The magnetization curve of a spin-½ Heisenberg strip with five sites, three squares and six hexagons per cell

Each cell n ∈ ℤ has spins aₙ, bₙ, cₙ, dₙ and fₙ of length ½ (ħ = 1), and

H = H₀ − h Sᶻ_total, with H₀ = Σₙ [0.75 (aₙ·bₙ + aₙ·cₙ) + bₙ·dₙ + bₙ·fₙ + cₙ·dₙ + cₙ·fₙ + dₙ·bₙ₊₁ + fₙ·cₙ₊₁].

Bound M, the ground state's Sᶻ per cell, for h ≥ 0.

Bounds on energies, M and h are rounded outwards (lower ones down, upper ones up). Widths come from the printed bounds.

Let e(h) be the ground-state energy per cell. At h = 1.2, the translates of

K = 0.75 a₂·b₂ + 0.75 a₂·c₂ + b₁·d₁ + b₁·f₁ + c₁·d₁ + c₁·f₁ + d₁·b₂ + f₁·c₂ − 1.2 aᶻ₂ − 0.6 bᶻ₁ − 0.6 bᶻ₂ − 0.6 cᶻ₁ − 0.6 cᶻ₂ − 1.2 dᶻ₁ − 1.2 fᶻ₁

add up to H. The lowest sectors of K begin at −3.319 for total Sᶻ = −½ (35 states), −3.5043 for ½ (35), −3.395 for 3/2 (21) and −2.596 for 5/2 (7). So e(1.2) ≥ −3.505.

Below, L ≤ e comes in the same way from clusters of up to eleven spins, with optimized weights. These are separate certificates, which are not printed, and L(1.2) = −3.358 improves on the bound from K. A matrix-product state with ⟨H₀⟩ ≤ ε and magnetization m (both rounded safely) gives e ≤ U = ε − hm, rounded up. Reversing all spins shows that M ≥ 0 for h > 0. A ground state at h is a trial state at h′, so (h′ − h)M ≤ U(h) − L(h′), and the best h′ on each side gives the last column. A cluster certificate proves M = 2.5 for h > 3.264.

h | ε | m | U | L | proved M
0 | −2.6487 | 0.5 | −2.6487 | −2.752 | within ±0.58
0.3 | −2.6487 | 0.5 | −2.7987 | −2.864 | 0.15 to 0.62
0.6 | −2.6487 | 0.5 | −2.9487 | −3.012 | 0.32 to 0.69
0.9 | −2.6487 | 0.5 | −3.0987 | −3.168 | 0.39 to 0.83
1.2 | −2.4499 | 0.6776 | −3.263 | −3.358 | 0.44 to 1.07
1.5 | −2.1308 | 0.9144 | −3.5024 | −3.593 | 0.55 to 1.27
1.8 | −1.7524 | 1.1437 | −3.811 | −3.901 | 0.75 to 1.47
2.1 | −1.2792 | 1.386 | −4.1898 | −4.261 | 0.99 to 1.65
2.4 | −1.0338 | 1.5 | −4.6338 | −4.693 | 1.24 to 1.82
2.7 | −0.3179 | 1.7802 | −5.1244 | −5.179 | 1.43 to 2.06
3 | 0.4757 | 2.0585 | −5.6998 | −5.742 | 1.73 to 2.26
3.3 | 1.875 | 2.5 | −6.375 | −6.375 | 2.5

The trial states stay at m ≈ 1/2 (1/5 of saturation) from h = 0 to 0.9, but with U − L up to 0.1033 there, M is held only loosely. The trial state at h = 0 has, averaged over n, ⟨aᶻₙ⟩ = 0.387, ⟨bᶻₙ⟩ = −0.284, ⟨cᶻₙ⟩ = −0.284, ⟨dᶻₙ⟩ = 0.341, ⟨fᶻₙ⟩ = 0.341, ⟨aₙ·bₙ⟩ = −0.371, ⟨aₙ·cₙ⟩ = −0.371, ⟨bₙ·dₙ⟩ = −0.367, ⟨bₙ·fₙ⟩ = −0.367, ⟨cₙ·dₙ⟩ = −0.367, ⟨cₙ·fₙ⟩ = −0.367, ⟨dₙ·bₙ₊₁⟩ = −0.311 and ⟨fₙ·cₙ₊₁⟩ = −0.311.

At h = 0.6, the rows 0 and 1.2 give (−2.752 + 2.9487)/0.6 ≤ M ≤ (−2.9487 + 3.358)/0.6. That interval depends on the cluster (a run of sites in the order a₁, b₁, c₁, d₁, f₁, a₂, …) as follows.

best of up to three clusters of each length, by the sum of both L | L(0) | L(1.2) | M(0.6) | width, as a part of saturation | time
d₁…f₂ | −2.793 | −3.67 | 0.25 to 1.21 | 38% | 0.09 s
c₁…f₂ | −2.793 | −3.565 | 0.25 to 1.03 | 31% | 0.3 s
b₁…f₂ | −2.791 | −3.384 | 0.26 to 0.73 | 19% | 0.5 s
a₁…f₂ | −2.778 | −3.371 | 0.28 to 0.71 | 17% | 0.7 s
first table (up to 11 spins) | −2.752 | −3.358 | 0.32 to 0.69 | 15% | 1 s

The rounded table can't prove an exactly flat plateau, but it limits how wide one can be. A state of magnetization M has ⟨H₀⟩ ≥ L + hM for every row of the first table. To be a ground state it must lie at or below every trial energy, which is possible only between the fields listed here for chosen values of M.

M | ⟨H₀⟩ ≥ | lowest h | highest h
1/2 | −2.712 | 0 | (−2.1308 + 2.712)/(0.9144 − 0.5) ≤ 1.41
3/2 | −1.093 | (−1.093 + 1.7524)/(1.5 − 1.1437) ≥ 1.85 | (−0.3179 + 1.093)/(1.7802 − 1.5) ≤ 2.77